Onsager's lower bound for the rutherfordium atom

The rutherfordium atom has 104 electrons and a fixed nucleus, with H = Σᵢ(−½∇ᵢ² − 104/rᵢ) + W (continuum, nonrelativistic, atomic units), where W sums 1/rᵢⱼ over 5356 pairs. Bound its lowest energy E by replacing W with a one-electron potential.

Bounds are rounded outwards (lower ones down, upper ones up). Gaps and percentages come from the printed numbers.

The Hartree–Fock determinant [Rn] 5f¹⁴ 6d³ 7s ⁵F gives E ≤ −34336. Its repulsion, 12835, is a spherical Hartree energy of 13364 less X = 529 for exchange and self-interaction. Dropping W leaves hydrogenic shells with 2, 8, 18, 32 and 44 electrons, so E ≥ −104²(2/2 + 8/8 + 18/18 + 32/32 + 44/50) ≥ −52783.

Smear each electron into a unit cloud ∝ exp(−|x − xᵢ|²/s²). By Newton's theorem two clouds repel by at most 1/rᵢⱼ, and the 104 clouds minus any screening charge σ have positive Coulomb energy, a square that we drop. If σ is a sum of Gaussians with charges q and radii a,

W ≥ Σᵢu(rᵢ) − D,  u(r) = Σq erf(r/√(a² + s²))/r − 1/(√(2π)s),  D = ΣΣqq′/√(π(a² + a′²)).

The electrons are now independent, so E is at least the sum of the 104 lowest levels of −½∇² − 104/r + u, less D. One Gaussian, with q = 78, a = 0.21 and s = 0.053, makes u = 78 erf(r/√0.046909)/r − 1/(0.053√(2π)) and D = 78²/(0.21√(2π)) ≤ 11557.93. Sturm counts bound the levels from below, per electron: 1s² −5009.97, 2s² −964.03, 2p⁶ −960.98, 3s² −251.72, 3p⁶ −246.00, 3d¹⁰ −233.95, 4s² −71.93, 4p⁶ −66.63, 4d¹⁰ −55.20, 5s² −37.27, 4f¹⁴ −35.77, 5p⁶ −35.16, 5d¹⁰ −31.03, 5f¹⁴ −25.06, 6s² −25.06, 6p⁶ −24.05, 6d⁴ −22.07, so E ≥ −24858.58 − 11557.93 ≥ −36417.

Mean radii run from 0.015 to 4.5, so let each electron take, at each r, the allowed s that makes u largest. Each row refits the parameters (the first four rows start from the later ones), and its gap is measured from −34336.

Gaussians in σ | total charge | allowed widths | E ≥ | gap | gap/X | seconds
1 | 78 | 0.053 | −36417 | 2081 | 3.93 | 1
5 | 102.7 | 0.041 | −35537 | 1201 | 2.27 | 1
5 | 102.7 | 0.024, 0.091 | −35092 | 756 | 1.43 | 1
6 | 103 | 0.019, 0.05, 0.16 | −34972 | 636 | 1.20 | 1
1 | 75 | all | −36042 | 1706 | 3.22 | 0.5
2 | 92.3 | all | −35044 | 708 | 1.34 | 0.6
3 | 99.6 | all | −34880 | 544 | 1.03 | 2
4 | 101.1 | all | −34857 | 521 | 0.985 | 2
5 | 103.6 | all | −34853 | 517 | 0.977 | 3
6 | 103.5 | all | −34852 | 516 | 0.975 | 3

Of the first row's gap, more Gaussians alone remove 42%, free widths alone 18%, and both 75%.

With the single width 0.041, (q, a) = (5.3, 0.048), (13.5, 0.086), (34.4, 0.21), (36.3, 0.6), (13.2, 1.6) gives D ≤ 12628.71 and, per electron, the lower bounds 1s² −4908.36, 2s² −894.50, 2p⁶ −882.91, 3s² −237.02, 3p⁶ −226.83, 3d¹⁰ −203.75, 4s² −69.25, 4p⁶ −63.78, 4d¹⁰ −52.35, 4f¹⁴ −35.21, 5s² −22.56, 5p⁶ −20.21, 5d¹⁰ −15.73, 6s² −11.37, 6p⁶ −10.72, 5f¹⁴ −10.27, 7s² −9.94, 7p² −9.88, so E ≥ −22907.48 − 12628.71 ≥ −35537.

The last row's (q, a) = (1.4, 0.013), (5.1, 0.036), (13.2, 0.087), (32.5, 0.21), (36.2, 0.57), (15.1, 1.4) gives D ≤ 13266.06 (the unrounded sum of self-energies near 60.1, 288, 799, 2007, 917, 65.0 and cross terms near 210, 237, 244, 100, 17.0, 807, 878, 365, 62.0, 2130, 935, 160, 2185, 391, 408). At a few radii, with one term for each Gaussian and the smeared electron's self-energy last, adding the terms as rounded:

r | best s | u(r) | screened charge 104 − ru
0.01 | 0.010 | 86 + 150 + 169 + 174 + 72 + 12 − 40 = 623 | 97.8
0.03 | 0.016 | 45 + 122 + 162 + 173 + 72 + 12 − 25 = 561 | 87.2
0.1 | 0.034 | 14.0 + 50.8 + 114.8 + 160.5 + 70.8 + 12.1 − 11.7 = 411.3 | 62.9
0.3 | 0.082 | 4.7 + 17.0 + 44.0 + 101.8 + 65.0 + 12.0 − 4.9 = 239.6 | 32.1
1 | 0.28 | 1.40 + 5.10 + 13.20 + 32.50 + 35.26 + 10.24 − 1.42 = 96.28 | 7.7
3 | 1.1 | 0.47 + 1.70 + 4.40 + 10.83 + 12.06 + 4.95 − 0.36 = 34.05 | 1.9
10 | 4.2 | 0.140 + 0.510 + 1.319 + 3.247 + 3.617 + 1.508 − 0.095 = 10.246 | 1.5

Its lowest levels, beside those of the bare nucleus:

subshell | electrons | −104²/2n² | level ≥ | running sum
1s | 2 | −5408 | −4799.14 | −9598.28
2s | 2 | −1352 | −859.95 | −11318.18
2p | 6 | −1352 | −837.81 | −16345.04
3s | 2 | −601 | −227.75 | −16800.54
3p | 6 | −601 | −216.12 | −18097.26
3d | 10 | −601 | −193.79 | −20035.16
4s | 2 | −338 | −62.14 | −20159.44
4p | 6 | −338 | −56.41 | −20497.90
4d | 10 | −338 | −45.46 | −20952.50
4f | 14 | −338 | −29.99 | −21372.36
5s | 2 | −216 | −14.28 | −21400.92
5p | 6 | −216 | −11.83 | −21471.90
5d | 10 | −216 | −7.36 | −21545.50
6s | 2 | −150 | −2.16 | −21549.82
5f | 14 | −216 | −1.80 | −21575.02
6p | 6 | −150 | −1.42 | −21583.54
6d | 4 | −150 | −0.38 | −21585.06

So E ≥ −21585.06 − 13266.06 ≥ −34852, and the gap of 516 is 1.5% of the upper bound's size and 4.0% of the repulsion. Compared with the determinant, the lowest filling has 1 more in 6d, with 1 fewer in 7s. Deleting each Gaussian in turn, without refitting, costs 67, 408, 1358, 3458, 1365 and 81.

Evaluating each step in the determinant splits the gap (uncertified):

source | first row | last row
smearing | 771 | 223
square: clouds about their spherical mean | 461 | 286
square: that mean minus σ | 701 | 2
the rest: orbital relaxation, mesh and rounding | 148 | 5

The hole energy, u minus the potential of σ, stands in for exchange. Per electron:

orbital | ⟨r⟩ | s there | exchange | hole energy | ratio
1s | 0.015 | 0.012 | −36.8 | −55.8 | 1.5
2s | 0.060 | 0.024 | −15.6 | −26.9 | 1.7
2p | 0.051 | 0.022 | −15.5 | −29.8 | 1.9
3s | 0.15 | 0.046 | −8.19 | −14.8 | 1.8
3p | 0.14 | 0.044 | −8.06 | −15.6 | 1.9
3d | 0.12 | 0.039 | −7.94 | −16.4 | 2.1
4s | 0.31 | 0.084 | −4.49 | −8.18 | 1.8
4p | 0.31 | 0.084 | −4.33 | −8.33 | 1.9
4d | 0.30 | 0.082 | −4.08 | −8.44 | 2.1
4f | 0.28 | 0.077 | −3.71 | −8.50 | 2.3
5s | 0.62 | 0.17 | −2.26 | −4.22 | 1.9
5p | 0.64 | 0.18 | −2.11 | −4.13 | 2.0
5d | 0.70 | 0.19 | −1.81 | −3.83 | 2.1
5f | 0.87 | 0.24 | −1.24 | −3.05 | 2.5
6s | 1.4 | 0.44 | −0.755 | −1.63 | 2.2
6p | 1.6 | 0.52 | −0.605 | −1.42 | 2.3
6d | 2.5 | 0.89 | −0.348 | −0.827 | 2.4
7s | 4.5 | 1.8 | −0.138 | −0.352 | 2.6

Summed over the determinant's electrons, hole energies overshoot exchange by 38, 108, 143, 142, 62, 8.1 and 0.21 in shells n = 1, 2, 3, 4, 5, 6 and 7. The Thomas–Fermi energy −0.768745 × 104^(7/3) = −39102 is provably too low, and with Scott's term 104²/2 it becomes −33694, which is provably too high. The gap is 2745 times the 7s orbital's binding energy, 0.188, far too coarse for ionization energies.